Stark shift of benzoyl chloride at 2 kV/cm

Treat benzoyl chloride (SMILES O=C(Cl)c1ccccc1), with the dihedral O–C–C–C near 0°, as a rigid rotor with principal axes a, b and c, ignoring nuclear spin and any torsion or inversion (whose tunnelling can average away a component of a real dipole). Its calculated dipole (B3LYP/def2-SVPD) is 3.85 D along the a axis and 1.26 D along the b axis. With no angular momentum about the field, a state is a function of the field's direction n = (x, y, z) in the frame (a, b, c). In GHz, with its rounded rotational constants, a coupling of 0.5034 per D·kV/cm and L = −i n×∇ on the unit sphere,

H = 3.11 L_x² + 0.923 L_y² + 0.712 L_z² − 3.88x − 1.27y.

Bound its lowest eigenvalue E, and how well 2 kV/cm orients the dipole. All claims are about this model, not about experiment.

Bounds, including derived ones and any figure marked "at least", are rounded outwards (lower ones down, upper ones up), and the field term's minimum is rounded down. Gaps and percentages come from the printed bounds.

The field term alone gives E ≥ −4.08257. To use the kinetic energy, take Barta's bound E ≥ min Hψ/ψ with ψ = exp(k·n). The linear part of this local energy is (1.635k_x − 3.88)x + (3.822k_y − 1.27)y, when k_z = 0, and the rest is −3.11(n×k)_x² − 0.923(n×k)_y² − 0.712(n×k)_z². Cancelling the linear part, with k ≈ (2.37, 0.332, 0), proves E ≥ −5.55, worse than before. The better choice k = (1.2, 0.22, 0) has

Hψ/ψ ≈ −1.918x − 0.4292y − 0.0345x² + 0.3759xy − 1.0253y² − 1.4796z².

Add 1.48(x² + y² + z² − 1), which is zero, and complete the squares:

1.446(x + 0.13y − 0.6634)² + 0.4303(y − 0.2089)² + 0.000356z² − 2.135.

Done in exact fractions, this gives E ≥ −2.135.

From above, k = (1.46, 0.26, 0) has |⟨n⟩| = coth 2|k| − 1/(2|k|) = 0.668160, with |k| = 1.48297, and energy (0.668160/1.48297)(0.8175·1.46² + 1.911·0.26² − 3.88·1.46 − 1.27·0.26). Hence E ≤ −1.857.

For a convergent ladder, keep the spherical harmonics up to J, and within the rest replace the field term by its minimum, about −4.08257. That lowers H and leaves only shell J + 1 coupled; higher shells lie above 0.712(J + 2)(J + 3) − 4.08257. At J = 0 the coupled levels solve E = −3.88²/[3(−2.448 − E)] − 1.27²/[3(−0.261 − E)], the rest of shell 1 lies at −0.050, and the bound is the least of all these.

J | lower | Ritz (upper) | gap/|E| | time
0 | −3.9 | 0 | 209% | 5 ms
1 | −2.18 | −1.63 | 29% | 7 ms
2 | −1.878 | −1.857 | 1.1% | 6 ms
3 | −1.87048 | −1.87015 | 0.018% | 8 ms
4 | −1.8704067 | −1.8704042 | 0.00013% | 9 ms
5 | −1.8704063 | −1.8704062 | 5.3×10⁻⁶% | 10 ms

So the exponentials miss E by 14% from below and 0.72% from above, and the ladder passes them at J = 2 and J = 3. Second-order perturbation theory, −(3.88²/1.635 + 1.27²/3.822)/3 = −3.21, is too low by at least 1.3. Harmonic libration about the field, with quanta 2.411 and 3.044, gives half their sum less 4.08257, or −1.355, too high by at least 0.51. Taken alone, the dipole along a gives [−1.7942, −1.7941] and the dipole along b gives [−0.13739, −0.13738]; their sum is too low by at least 0.061.

E is concave in the field, and its slope against the relative field is −√(3.88² + 1.27²)⟨cos⟩, for the angle between dipole and field. At 1.98 and 2.02 kV/cm it is at least −1.843307 and −1.897577, against at most −1.870406 midway. So (−1.843307 + 1.870406)/0.01 ≤ √(3.88² + 1.27²)⟨cos⟩ ≤ (−1.870406 + 1.897577)/0.01, and for benzoyl chloride ⟨cos⟩ lies in [0.6637, 0.6656]. The last Ritz state has ⟨n⟩ = (0.66, 0.12, 0), uncertified, for a dipole along (0.95, 0.311, 0). The next eigenvalue of this H, 1.635 above E without a field, lies in [1.924495, 1.924496] by the last row's matrices, which is 3.79490 to 3.79491 above it.

Gaps and ratios use the printed bounds unless stated. Intermediate decimals and uncertified values are each rounded from full precision. The comparisons with E use the table's best bounds, which are tighter than the worked exponentials'.